Which importance score picks the best cubic operators

Example 1: H₈²⁺ as a cube with edges of 0.75 Å (triplet), in 3-21G

H₈²⁺, as a cube (5 to 8 above 1 to 4) with edges of 0.75 Å. Its nuclei are fixed at these points, in Å:
H1 −0.375 0.375 −0.375
H2 −0.375 −0.375 −0.375
H3 0.375 −0.375 −0.375
H4 0.375 0.375 −0.375
H5 −0.375 0.375 0.375
H6 −0.375 −0.375 0.375
H7 0.375 −0.375 0.375
H8 0.375 0.375 0.375
We keep all 6 electrons in 16 localized ROHF/3-21G orbitals of the triplet. Filled in Hartree–Fock: 1 = s(H1) + s(H2) + s(H3) + s(H4), 2 = s(H5) + s(H6) + s(H7) + s(H8). Half filled: 3 = s(H1) − s(H3) + s(H5) − s(H7), 4 = s(H2) − s(H4) + s(H6) − s(H8). Empty: 5 = s(H1) − s(H2) + s(H3) + s(H6) − s(H8), 6 = s(H1) + s(H3) − s(H4) − s(H6) + s(H8), 7 = s(H1) − s(H3) − s(H5) + s(H6) + s(H8), 8 = s(H1) − s(H3) − s(H6) + s(H7) − s(H8). Outer (empty, and beyond the valence shells): 9 = s on H1; 10 = s on H2; 11 = s on H3; 12 = s on H4; 13 = s on H5; 14 = s on H6; 15 = s on H7; 16 = s on H8.

H is the Hamiltonian in these orbitals, defined by its integrals rounded to doubles, and E₀ is its lowest triplet energy, in this finite basis and not the continuum. Energies are in millihartree, measured from the Hartree–Fock energy, rounded to −2.12238 hartree. Hartree–Fock means the solution that our iterations reach, which need not be the lowest. Bounds are proved, rounding errors included, and other numbers are only computed. The bounds are rounded outwards, and the windows between them come from the printed numbers. A solve can stop short of its optimum, usually by under 0.1 millihartree, so two solves of the same program can differ slightly.

A lower bound L comes from a semidefinite program that writes H − L as a sum of squares, plus terms that vanish at this electron number and spin. The P, Q and G conditions supply the squares O†O in which O is a sum of terms a_p a_q (P), of terms a†_p a†_q (Q), or of terms a†_p a_q and a constant (G). The T2′ condition supplies (C + u)†(C + u) + (C + v)(C + v)†, whose three-body parts cancel. Here C is a sum of cubic terms a†_p a_q a_r, and u and v are sums of single annihilators. We take the state with S_z = S, and use the terms of T2′ that change S_z by ½. The dual program minimizes the energy over one- and two-electron density matrices that give the vanishing terms a zero mean and no allowed square a negative one. No real state need have these relaxed density matrices. A square's mean is a quadratic form in its coefficients, so each condition says that this form's matrix has no negative eigenvalue. To write it, we normal-order the terms with respect to Hartree–Fock, and count distinct products of spin-orbital operators as orthonormal.

An upper bound comes from a trial state, for which we try two or more choices of orbitals and starting point, suggested by a rough solve with T2′, and keep the most promising. Apart from the bound, we compute the state's second-order perturbation correction, from a random sample of its terms if there are too many to sum.

A selected-CI trial state of about 20,000 determinants in natural orbitals gives E₀ ≤ −89.8, and second-order perturbation theory would lower its energy by less than 0.01. P, Q and G give E₀ ≥ −125.3, so the window between the bounds is 35.5 wide.

The whole T2′ matrix has rows for 16³ = 4096 index triples pqr. It gives E₀ ≥ −92.1, a window of 2.3. We now start from no triples, and add them in batches. In each round every score below proposes the remaining triples that it ranks highest, we solve with each proposal, and we keep the one that gains most. Where two tries are the same up to symmetry, we may solve just one. The batches' sizes are drawn at random, first as 2% to 4% of all triples and then as 45% to 90% of those that we have, and rounded to one figure. We stop once we have 97% of the whole matrix's gain, or when the next batch, before rounding, would take us past 70% of its triples. The triples pqr and prq go together, with the larger of their scores. We work out the scores with energies in hartree, and add 10⁻⁷ d_p d_q d_r to break ties. Here d_p is how far the trial state's occupation of p lies from Hartree–Fock's, plus 1 if p is half filled, and Γ_ps,qr = Σ_στ ⟨a†_pσ a†_sτ a_rτ a_qσ⟩ is the two-electron density matrix.
- product: d_p d_q d_r.
- occupied indices: how many of p, q and r are occupied in Hartree–Fock.
- occupied annihilators: how many of q and r are occupied in Hartree–Fock.
- relaxed Γ: the sum of Γ_ps,qr² over s in the present relaxed density matrices, for p and s different from q and r.
- discrepancy: the sum over s of the squared difference between the present relaxed Γ_ps,qr and the trial state's.
- random: a random number.

In order of the orbitals, d = 0.512, 0.512, 1.432, 1.532, 0.013, 0.012, 0.012, 0.012, 0.001, 0.001, 0.001, 0.001, 0.001, 0.001, 0.001, 0.001.

Before trying a change, we find the lowest and the fifth-lowest eigenvalue of the enlarged T2′ matrix at the present relaxed density matrices, in thousandths. A negative eigenvalue is a violation, and any above −0.05 is shown as 0. For each proposal we also give its two highest triples, and its commonest patterns. A pattern such as e†ff says that p is an empty valence orbital and q and r are filled, and h is half filled, and o is outer.

Round 1, with a batch of at most 100 triples.
score | highest triples | patterns | lowest eigenvalue | fifth
product | (4,4,4) (3,4,4) | h†he 24%, f†fh 16%, h†fh 16% | −4.8 | −1.4
occupied indices | (4,4,4) (3,4,4) | h†he 24%, f†fh 16%, h†fh 16% | −4.8 | −1.4
occupied annihilators | (4,4,4) (3,4,4) | e†fh 20%, f†fh 16%, h†fh 16% | −4.6 | −1.8
relaxed Γ | (8,2,2) (6,1,1) | h†ee 24%, e†fh 24%, e†ff 16% | −6.7 | 0
discrepancy | (4,3,2) (3,4,1) | f†fh 16%, h†fh 16%, e†fh 16% | −4.1 | −1.2
random | (16,9,3) (8,9,4) | o†ho 10%, o†oo 10% | 0 | 0
Gains (here and below, from the unrounded bounds), largest first: relaxed Γ 3.4, occupied annihilators 2.3, product 1.5, occupied indices 1.5, discrepancy 1.4, random 0.00.
The best proposal makes 100 triples and gives E₀ ≥ −121.9, a window of 32.1.

Round 2, with a batch of at most 70 triples.
score | highest triples | patterns | lowest eigenvalue | fifth
product | (4,4,4) (3,4,4) | h†fh 23%, h†he 23%, f†ff 11% | −10.6 | −2.9
occupied indices | (4,4,4) (3,4,4) | h†fh 23%, h†he 23%, f†ff 11% | −10.6 | −2.9
occupied annihilators | (4,4,4) (3,4,4) | h†fh 23%, f†ff 11%, f†fh 11% | −11.2 | −2.5
relaxed Γ | (4,2,1) (3,2,1) | f†ee 34%, h†fe 23%, f†he 17% | −4.5 | −1.6
discrepancy | (4,3,1) (3,4,1) | f†he 29%, h†fh 23%, f†ff 11% | −9.1 | −4.2
random | (9,12,8) (14,15,1) | o†eo 14%, o†oo 13%, h†eo 12% | −1.4 | 0
Gains, largest first: occupied annihilators 6.9, product 6.2, occupied indices 6.2, discrepancy 4.4, relaxed Γ 1.9, random 0.59.
The best proposal makes 170 triples and gives E₀ ≥ −115.0, a window of 25.2.

Round 3, with a batch of at most 100 triples.
score | highest triples | patterns | lowest eigenvalue | fifth
product | (4,5,4) (4,6,4) | h†fe 32%, h†he 32%, f†he 28% | −15.4 | −2.2
occupied indices | (4,5,4) (4,6,4) | h†fe 32%, h†he 32%, f†he 28% | −15.4 | −2.2
occupied annihilators | (9,4,4) (15,4,4) | o†fh 65%, o†hh 26% | −1.4 | −0.9
relaxed Γ | (2,6,4) (2,5,4) | f†ee 24%, h†fe 16%, o†fh 16% | −8.0 | −1.7
discrepancy | (4,7,7) (4,8,8) | f†he 28%, h†he 26%, o†fh 16% | −6.5 | −1.5
random | (16,13,11) (13,16,10) | o†oo 19%, o†he 14% | −0.4 | −0.1
Gains, largest first: product 7.0, occupied indices 7.0, relaxed Γ 5.1, discrepancy 3.6, occupied annihilators 3.3, random 0.28.
The best proposal makes 270 triples and gives E₀ ≥ −108.0, a window of 18.2.

Round 4, with a batch of at most 200 triples.
score | highest triples | patterns | lowest eigenvalue | fifth
product | (1,5,1) (1,5,2) | h†ho 28%, f†fe 16%, f†ho 15% | −2.4 | −1.0
occupied indices | (1,5,1) (1,5,2) | h†ho 28%, f†fe 16%, f†ho 15% | −2.4 | −1.0
occupied annihilators | (9,4,4) (15,4,4) | o†fh 32%, h†ho 23%, f†fe 16% | −3.0 | −1.4
relaxed Γ | (15,2,2) (13,2,2) | o†fh 24%, f†eo 20%, f†ee 12% | −3.1 | −1.4
discrepancy | (4,7,7) (4,8,8) | o†fh 24%, h†fo 16%, o†ff 12% | −2.5 | −1.3
random | (8,12,1) (11,16,9) | o†eo 15% | −0.8 | −0.3
Gains, largest first: occupied annihilators 7.1, relaxed Γ 6.9, discrepancy 5.8, product 3.2, occupied indices 3.2, random 1.3.
The best proposal makes 470 triples and gives E₀ ≥ −100.9, a window of 11.1.

Round 5, with a batch of at most 400 triples.
score | highest triples | patterns | lowest eigenvalue | fifth
product | (3,14,3) (3,13,3) | f†fo 16%, f†ho 16%, h†fo 16% | −3.1 | −0.7
occupied indices | (3,14,3) (3,13,3) | f†fo 16%, f†ho 16%, h†fo 16% | −3.1 | −0.7
occupied annihilators | (3,14,3) (3,13,3) | f†fo 16%, f†ho 16%, h†fo 16% | −2.7 | −0.7
relaxed Γ | (1,8,7) (2,6,5) | f†eo 30%, h†oo 22%, f†oo 20% | −4.1 | 0
discrepancy | (4,7,7) (4,8,8) | f†fo 16%, f†ho 14%, f†eo 14% | −4.0 | −0.2
random | (12,5,2) (11,10,2) | o†eo 14%, o†oo 11% | −1.2 | −0.2
Gains, largest first: product 4.0, occupied indices 4.0, occupied annihilators 3.8, discrepancy 3.7, relaxed Γ 3.5, random 1.8.
The best proposal makes 870 triples and gives E₀ ≥ −96.9, a window of 7.1.

Round 6, with a batch of at most 600 triples.
score | highest triples | patterns | lowest eigenvalue | fifth
product | (5,14,4) (14,5,4) | e†ho 19%, o†he 19%, h†eo 19% | −1.1 | −0.2
occupied indices | (5,14,4) (14,5,4) | e†ho 19%, o†he 19%, h†eo 19% | −1.1 | −0.2
occupied annihilators | (5,14,4) (14,5,4) | e†fo 21%, o†fe 21%, e†ho 19% | −1.0 | −0.3
relaxed Γ | (2,15,15) (1,9,9) | f†eo 21%, f†oo 20%, h†oo 17% | −2.3 | −0.4
discrepancy | (2,15,15) (1,11,11) | f†eo 21%, f†oo 21%, h†oo 21% | −2.3 | −0.3
random | (13,5,5) (16,14,12) | o†eo 16%, o†oo 14% | −0.8 | −0.2
Gains, largest first: relaxed Γ 3.4, discrepancy 3.3, occupied annihilators 2.1, product 1.8, occupied indices 1.8, random 1.5.
The best proposal makes 1469 triples and gives E₀ ≥ −93.6, a window of 3.8.

Round 7, with a batch of at most 900 triples.
score | highest triples | patterns | lowest eigenvalue | fifth
product | (5,14,4) (14,5,4) | o†ho 28%, o†fo 20%, e†fo 13% | −0.5 | −0.3
occupied indices | (5,14,4) (14,5,4) | o†ho 28%, o†fo 25%, e†fo 13% | −0.5 | −0.3
occupied annihilators | (5,14,4) (14,5,4) | o†fo 28%, o†ho 28%, e†fo 13% | −0.5 | −0.3
relaxed Γ | (10,5,3) (12,6,3) | e†oo 13%, o†fo 12%, o†ho 12% | −0.4 | −0.2
discrepancy | (4,13,7) (3,10,5) | o†fo 18%, e†fo 13%, o†he 11% | −0.5 | −0.3
random | (13,9,6) (8,15,8) | o†eo 20%, o†oo 19%, o†ho 12% | −0.3 | −0.2
Gains, largest first: discrepancy 1.1, product 1.1, occupied annihilators 1.1, occupied indices 1.0, relaxed Γ 0.96, random 0.78.
The best proposal makes 2368 triples and gives E₀ ≥ −92.4, a window of 2.6.

So 58% of the triples gain 32.9 of the possible 33.2, or 99%.

Example 2: PSe at 3.05 Å (doublet), in 6-31G

The definitions and methods carry over from above, with every symbol now referring to this example.

PSe, with its nuclei 3.05 Å apart along z. We keep 11 electrons in 21 localized ROHF/6-31G orbitals of the doublet, and freeze 38 core electrons. Filled in Hartree–Fock: 1 = s(P), 2 = σ(P–Se), 3 = s(Se), 4 = px(Se), 5 = py(Se). Half filled: 6 = px(P). Empty: 7 = py(P), 8 = σ*(P–Se). Outer (empty, and beyond the valence shells): 9–12 = s, px, py, pz on P; 13–21 = s, px, py, pz, dxy, dyz, dz², dxz, dx²−y² on Se.

H is the Hamiltonian in these orbitals, defined by its integrals rounded to doubles, and E₀ is its lowest doublet energy, in this finite basis and not the continuum. Energies are in millihartree, measured from the Hartree–Fock energy, rounded to −2740.03847 hartree.

A selected-CI trial state of about 1 million determinants in localized orbitals gives E₀ ≤ −186.7, and second-order perturbation theory would lower its energy by 0.02. P, Q and G give E₀ ≥ −223.2, so the window between the bounds is 36.5 wide.

The whole T2′ matrix has rows for 21³ = 9261 index triples pqr. It gives E₀ ≥ −191.4, a window of 4.7. We now start from no triples, and add them in batches.
- integrals: the sum of (pq|sr)² over s ≠ r.
- trial Γ: the sum of Γ_ps,qr² over s in the trial state, for p and s different from q and r.

In order of the orbitals, d = 0.060, 0.504, 0.017, 0.923, 0.027, 1.084, 1.009, 0.550, 0.008, 0.006, 0.006, 0.004, 0.007, 0.007, 0.012, 0.005, 0.000, 0.000, 0.000, 0.000, 0.000.

Round 1, with a batch of at most 200 triples.
score | highest triples | patterns | lowest eigenvalue | fifth
occupied annihilators | (6,6,6) (7,6,6) | f†ff 22%, f†fh 16%, e†ff 16% | −23.5 | −17.2
integrals | (19,19,8) (18,18,8) | o†fo 20%, o†oo 20%, f†fo 15% | −12.1 | −1.6
relaxed Γ | (4,8,6) (8,4,2) | o†ff 17%, f†oo 15%, e†ff 14% | −18.2 | −2.6
trial Γ | (4,8,6) (6,4,2) | o†ff 16%, f†oo 16% | −19.6 | −1.9
discrepancy | (3,5,3) (1,5,1) | f†ff 20%, f†fe 20%, e†fe 12% | −50.9 | −36.5
random | (2,14,6) (21,18,13) | o†oo 24%, o†fo 15%, f†fo 11% | 0 | 0
Gains (here and below, from the unrounded bounds), largest first: discrepancy 2.6, relaxed Γ 1.0, trial Γ 0.89, occupied annihilators 0.55, integrals 0.48, random 0.00.
The best proposal makes 199 triples and gives E₀ ≥ −220.6, a window of 33.9.

Round 2, with a batch of at most 100 triples.
score | highest triples | patterns | lowest eigenvalue | fifth
occupied annihilators | (7,6,6) (7,6,4) | f†ff 23%, f†fh 20%, e†ff 18% | −27.1 | −6.9
integrals | (19,19,8) (18,18,8) | o†fo 40%, o†oo 40%, o†eo 10% | −1.4 | −0.8
relaxed Γ | (8,1,1) (8,2,2) | o†ff 29%, f†oo 27%, o†fe 10% | −10.1 | −7.9
trial Γ | (2,8,8) (8,2,2) | f†oo 29%, o†ff 28%, o†fe 12% | −9.4 | −5.5
discrepancy | (7,6,4) (2,4,1) | o†ff 27%, f†fo 18%, f†ff 10% | −28.1 | −11.5
random | (21,18,14) (2,16,7) | o†oo 26%, o†fo 20%, e†oo 10% | −1.2 | −0.2
Gains, largest first: relaxed Γ 3.2, trial Γ 2.5, discrepancy 1.5, occupied annihilators 0.84, integrals 0.11, random 0.08.
The best proposal makes 298 triples and gives E₀ ≥ −217.4, a window of 30.7.

Round 3, with a batch of at most 200 triples.
score | highest triples | patterns | lowest eigenvalue | fifth
occupied annihilators | (7,6,6) (7,4,4) | f†ff 25%, o†fh 16%, o†ff 16% | −14.4 | −4.9
integrals | (19,19,8) (18,18,8) | o†fo 21%, f†fo 20%, o†oo 20% | −8.0 | −4.4
relaxed Γ | (2,9,8) (6,11,10) | f†eo 20%, o†ff 15%, f†oo 11% | −11.0 | −7.3
trial Γ | (2,15,8) (5,15,8) | f†eo 16%, f†oo 11%, o†ff 10% | −10.7 | −7.0
discrepancy | (2,4,1) (13,4,4) | f†fo 26%, o†ff 15%, f†eo 14% | −11.7 | −7.9
random | (11,16,12) (5,17,6) | o†oo 28%, o†fo 22% | −1.3 | −0.5
Gains, largest first: relaxed Γ 6.4, trial Γ 5.1, discrepancy 4.0, integrals 3.0, occupied annihilators 2.5, random 0.36.
The best proposal makes 497 triples and gives E₀ ≥ −211.0, a window of 24.3.

Round 4, with a batch of at most 300 triples.
score | highest triples | patterns | lowest eigenvalue | fifth
occupied annihilators | (7,6,6) (7,4,4) | o†fh 25%, o†ff 23%, f†ff 21% | −14.0 | −4.6
integrals | (19,19,8) (18,18,8) | o†fo 25%, o†oo 21%, f†fo 17% | −6.8 | −3.7
relaxed Γ | (5,11,10) (10,6,5) | o†fe 13%, f†eo 12%, o†ff 11% | −15.3 | −10.3
trial Γ | (5,15,6) (4,15,6) | o†ff 17%, f†oo 13%, f†fo 11% | −7.7 | −5.3
discrepancy | (2,2,1) (2,3,2) | f†fo 23%, o†fe 10% | −18.4 | −11.0
random | (6,15,1) (13,15,1) | o†oo 27%, o†fo 20% | −1.1 | −0.8
Gains, largest first: integrals 5.2, discrepancy 5.1, relaxed Γ 4.8, trial Γ 3.4, occupied annihilators 3.0, random 0.57.
The best proposal makes 797 triples and gives E₀ ≥ −205.8, a window of 19.1.

Round 5, with a batch of at most 600 triples.
score | highest triples | patterns | lowest eigenvalue | fifth
occupied annihilators | (7,6,6) (7,4,4) | o†ff 44%, o†fh 19%, f†ff 12% | −10.8 | −5.4
integrals | (12,12,12) (8,19,8) | o†oo 30%, o†fo 21%, f†fo 14% | −2.7 | −2.4
relaxed Γ | (5,11,10) (10,6,5) | f†oo 17%, o†ff 15%, f†eo 11% | −12.5 | −9.9
trial Γ | (5,15,6) (4,15,6) | f†oo 21%, o†ff 18%, f†fo 11% | −8.4 | −5.9
discrepancy | (2,3,2) (5,11,10) | f†fo 12%, f†oo 11%, o†fe 11% | −16.1 | −10.6
random | (9,21,8) (11,21,9) | o†oo 28%, o†fo 22% | −2.2 | −1.0
Gains, largest first: relaxed Γ 6.5, discrepancy 6.3, trial Γ 5.5, occupied annihilators 4.8, integrals 4.3, random 1.3.
The best proposal makes 1396 triples and gives E₀ ≥ −199.4, a window of 12.7.

Round 6, with a batch of at most 1000 triples.
score | highest triples | patterns | lowest eigenvalue | fifth
occupied annihilators | (7,4,4) (8,6,6) | o†ff 18%, f†fo 14%, e†fo 11% | −5.1 | −2.6
integrals | (12,12,12) (8,19,8) | o†oo 32%, o†fo 24%, f†fo 12% | −4.2 | −2.7
relaxed Γ | (2,15,15) (15,2,2) | f†oo 21%, f†fo 13% | −5.8 | −3.1
trial Γ | (6,8,2) (6,12,4) | f†oo 21%, f†fo 15% | −5.5 | −2.7
discrepancy | (2,3,2) (1,15,1) | f†fo 15%, f†oo 14% | −5.8 | −3.7
random | (7,21,14) (15,15,9) | o†oo 30%, o†fo 21% | −1.3 | −0.7
Gains, largest first: discrepancy 5.0, relaxed Γ 4.5, integrals 3.9, trial Γ 3.8, occupied annihilators 3.0, random 1.1.
The best proposal makes 2396 triples and gives E₀ ≥ −194.4, a window of 7.7.

Round 7, with a batch of at most 2000 triples.
score | highest triples | patterns | lowest eigenvalue | fifth
occupied annihilators | (7,6,2) (7,4,2) | o†fo 32%, f†fo 17%, o†ho 13% | −0.9 | −0.8
integrals | (12,12,12) (8,19,8) | o†oo 40%, o†fo 25% | −1.1 | −0.8
relaxed Γ | (17,5,2) (2,20,17) | o†fo 22%, f†oo 14%, o†oo 11% | −1.4 | −0.9
trial Γ | (1,16,15) (8,13,1) | o†fo 22%, f†oo 15%, f†fo 11% | −1.3 | −0.8
discrepancy | (17,5,2) (2,20,17) | o†fo 20%, o†oo 13%, f†fo 11% | −1.4 | −1.0
random | (16,19,9) (10,15,4) | o†oo 30%, o†fo 23% | −0.7 | −0.4
Gains, largest first: discrepancy 2.6, integrals 2.3, relaxed Γ 2.3, occupied annihilators 2.2, trial Γ 2.2, random 1.3.
The best proposal makes 4395 triples and gives E₀ ≥ −191.8, a window of 5.1.

So 47% of the triples gain 31.4 of the possible 31.8, or 99%.